One electron on the bare nuclei of H₅NOSi (SMILES N[SiH2]O)

The 8 nuclei of H₅NOSi are fixed by this idealized Z-matrix, in bohr and degrees:
N1
Si2 N1 3.2
O3 Si2 3.1 N1 102
H4 N1 1.9 Si2 108 O3 −65
H5 N1 1.9 Si2 109 O3 180
H6 Si2 2.8 N1 109 H4 175
H7 Si2 2.8 N1 108 H4 50
H8 O3 1.85 Si2 114 N1 −40
One nonrelativistic electron in ℝ³ has H = −½Δ − Σ Zᵢ/rᵢ in atomic units. We enclose the deepest levels of this ion, H₅NOSi³³⁺.

Bounds are rounded outwards (lower ones down, upper ones up). Percentages come from the printed numbers.

Near a nucleus Z, the other 7 attract by Φ + U₁ + U₂ + …, where the multipole Uₗ has the angular mean square (Mₗrˡ)²/(2l+1), so M₁ is the field. Its 1s level should be near e = −Z²/2 − Φ. Distances are shown rounded, but all sums use them unrounded.
Si2: Φ = 7/3.2 + 8/3.1 + 1/4.20 + 1/4.22 + 2×1/2.8 + 1/4.21 ≈ 6.195, so e ≈ −104.195. The fields, 0.83 from O3, 0.68 from N1, 0.13 from H6, 0.13 from H7 and 3 more, combine to M₁ = 0.918; M₂ = 0.221 and M₃ = 0.146.
O3: Φ = 7/4.90 + 14/3.1 + 1/5.24 + 1/6.58 + 1/4.93 + 1/4.81 + 1/1.85 ≈ 7.240, so e ≈ −39.240. The fields, 1.5 from Si2, 0.29 from H8, 0.29 from N1, 0.043 from H7 and 3 more, combine to M₁ = 1.73; M₂ = 0.486 and M₃ = 0.204.

Cutting space into disjoint balls and their exterior, with Neumann conditions, lowers every level. For a nucleus alone in a ball of radius d, the slopes of hydrogen's regular s and p solutions at Zd give floors, in units of Z²: Si (d = 0.9) has its first two levels above −0.501×196 and −0.129×196; O (d = 1) has its first two levels above −0.501×64 and −0.159×64; N (d = 0.7) has no level under −0.508×49; H (d = 0.6) has no level under −2.557. In N1's ball the others attract by at most Σ Z/(distance − 0.7) ≈ 14/2.5 + 8/4.20 + 2×1/1.2 + 1/4.19 + 1/4.16 + 1/4.30, which rounds up to 9.9. The exterior's potential is harmonic, so it is lowest on some ball's surface. For each ball, here are that attraction, the floors under its first two levels, and the floor under the potential on its surface.
ball | others | first | second | surface
N1 | 9.9 | −34.8 | – | −19.9
Si2 | 8.7 | −106.9 | −34.0 | −24.3
O3 | 10.6 | −42.7 | −20.8 | −18.6
H8 (the worst H) | 12.7 | −15.3 | – | −14.4
So at most 2 levels lie under ρ = −34.8, set by N1's first level, and the ground energy is at least −106.9, against −578 for the united atom. The balls tried give no ρ a full hartree above the 1s levels of N, so those aren't enclosed.

With that count, Temple's lower bound lies about σ²/(−34.8 − e) under the energy of a trial function with variance σ². A plain 1s has σ² ≈ M₁²/Z² + 9M₂²/2Z⁴ + 45M₃²/Z⁶. The factor 1 + Σ Uₗ(1/(lZ²) + r/((l+1)Z)), over l ≤ L, cancels those multipoles and gains about 9M₁²/4Z⁴ + 15M₂²/2Z⁶ + 525M₃²/8Z⁸.
Si2: σ² ≈ 0.918²/196 + 0.221²/8537 + 0.146²/167323 ≈ 0.0043, and with every remainder bounded it is at most 0.0044, costing 0.0044/69.4 = 6.3×10⁻⁵. Polarizing gains 4.9×10⁻⁵ + 4.9×10⁻⁸ + 9.5×10⁻¹⁰, and leaves σ² ≤ 6.0×10⁻⁶, 1.5×10⁻⁷, 1.9×10⁻⁸ for L = 1, 2, 3.
O3: σ² ≈ 1.73²/64 + 0.486²/910 + 0.204²/5825 ≈ 0.047, and with every remainder bounded it is at most 0.048, costing 0.048/4.44 = 0.011. Polarizing gains 0.0016 + 6.8×10⁻⁶ + 1.6×10⁻⁷, and leaves σ² ≤ 0.00038, 3.2×10⁻⁵, 2.2×10⁻⁵ for L = 1, 2, 3.

Lehmann's method treats the 2 functions together: if (H−λ)(H−ρ) is negative on the span of m of them, m levels lie between λ and ρ. Terms between sites are bounded by Cauchy–Schwarz. This and Ritz's upper bounds take 0.2 s of interval arithmetic. The table has each level's enclosure without polarization, its widths before rounding as L grows, and the best enclosure.
level | near | L=0 | widths at L=1, 2, 3 | best | width/Φ
1 | Si2 | [−104.195477, −104.195414] | 9×10⁻⁸, 2×10⁻⁹, 2×10⁻¹⁰ | [−104.195463895, −104.195463893] | 3×10⁻⁸%
2 | O3 | [−39.251, −39.239] | 8×10⁻⁵, 7×10⁻⁶, 4×10⁻⁶ | [−39.241476, −39.241470] | 8×10⁻⁵%

To more digits O3's e is in [−39.2398122, −39.2398121], so level 2 lies between 0.00165 and 0.00167 below it. The balls' −106.9 was 2.6% too low.